Temple and Schur bounds for Fe₂Ni₂ as a sulfide-bridged chain

Site 1 is Fe²⁺ (s = 2); sites 2, 4 are Ni²⁺ (s = 1); site 3 is Fe³⁺ (s = 5/2). H = Σ J Sᵢ·Sⱼ over 3 bonds (model values, cm⁻¹):
J = 150 on 2–3, 3–4
J = 120 on 1–2
Bound E(S), the lowest energy of total spin S, and find the ground state's spin.

Bounds are rounded outwards (lower ones down, upper ones up), and the squared elements w and the terms of Schur's sum are rounded up. Errors and differences come from the printed numbers.

With S(…) summing spins, H is H₀ = 150 S₃·S₄ + 120 S(1,3,4)·S₂ plus V = 30 S₂·S₃ − 120 S₂·S₄. If S(3,4) and S(1,3,4) have spins a and b, H₀ has Kambe's levels ε = 75 a(a+1) − 60 b(b+1) + 60 S(S+1) − 926.25. Piece by piece,
  30 S₂·S₃ ≥ −30×1×(5/2 + 1) = −105
  −120 S₂·S₄ ≥ −120×1×1 = −120
So V ≥ −105 − 120 = −225.

By Weyl, a sector's nth level is at least its nth ε − 225; ρ is this bound for n = 2. Its first Kambe state has ⟨H⟩ = η ≥ E, where each bond of V adds J × projection factors × the dot product of the groups it joins. V's squared elements w to other states follow from 6j symbols, and only nonzero ones are listed. Temple gives E ≥ η − Σw/(ρ − η) if η < ρ. The Schur complement gives E ≥ L if L < ρ and Σ w/(ε − 225 − L) ≤ η − L.

S = 5/2, 9 multiplets: (a, b) = (3/2, 7/2) at ε = −1065, (5/2, 7/2) at −690, (3/2, 5/2) at −645, (3/2, 3/2) at −345, …
  η = −1065 + 30×(3/5)×(−9/2) − 120×(−6/35)×(−9/2) = −8670/7, between −1238.572 and −1238.571, and ρ = −915.
  To (5/2, 7/2) at −690: w = (30 + 120)²×48/175 < 6171.5
  To (3/2, 5/2) at −645: w = (7×30 + 2×120)²×8/245 < 6612.3
  To (5/2, 5/2) at −270: w = (30 + 120)²×2/105 < 428.58
  Temple: E ≥ −1238.572 − 13212.38/323.571 ≥ −1279.5.
  Schur: L = −1272.8 works, as 6171.5/357.8 + 6612.3/402.8 + 428.58/777.8 ≤ 17.249 + 16.416 + 0.552 = 34.217 ≤ 34.228.

S = 3/2, 8 multiplets: (a, b) = (3/2, 5/2) at ε = −945, (3/2, 3/2) at −645, (5/2, 5/2) at −570, (3/2, 1/2) at −465, …
  η = −945 + 30×(13/25)×(−7/2) − 120×(−26/175)×(−7/2) = −1062, and ρ = −870.
  To (3/2, 3/2) at −645: w = (7×30 + 2×120)²×63/1250 = 10206
  To (5/2, 5/2) at −570: w = (30 + 120)²×336/625 = 12096
  To (5/2, 3/2) at −270: w = (30 + 120)²×63/1250 = 1134
  Temple: E ≥ −1062 − 23436/192 ≥ −1184.1, worse than Weyl's −1170.
  Schur: L = −1137.3 works, as 10206/267.3 + 12096/342.3 + 1134/642.3 ≤ 38.19 + 35.34 + 1.77 = 75.3 ≤ 75.3.

Diagonalization certifies −1258.2346 ≤ E(5/2) ≤ −1258.2345. Errors from that upper end, relative to η − E ≈ −1238.571 + 1258.2345 = 19.6635, with Schur and Ritz keeping the lowest Kambe states exactly:
  Weyl: ≥ −1290 (162%)
  Temple: ≥ −1279.5 (108%)
  1 state: ≥ −1272.8 (74%), ≤ −1238.571 (100%)
  2 states: ≥ −1261.8 (18%), ≤ −1250.2 (41%)
  3 states: ≥ −1258.68 (2.3%), ≤ −1257.36 (4.4%)
  5 states: ≥ −1258.249 (0.074%), ≤ −1258.190 (0.23%)
  8 states: ≥ −1258.2346 (<0.01%), ≤ −1258.2344 (<0.01%)
Second-order perturbation theory, −1238.571 − 6171.5/375 − 6612.3/420 − 428.58/795 ≈ −1271.3, is too low by 66% of η − E.

For other spins Weyl gives E(1/2) ≥ −1050 from (3/2, 3/2), E(7/2) ≥ −1035 from (5/2, 9/2), E(9/2) ≥ −630 from (7/2, 11/2), and no less for the rest. So S = 5/2 is lowest, by between −1137.3 + 1258.2345 = 120.9345 and −1062 + 1258.2346 = 196.2346 cm⁻¹.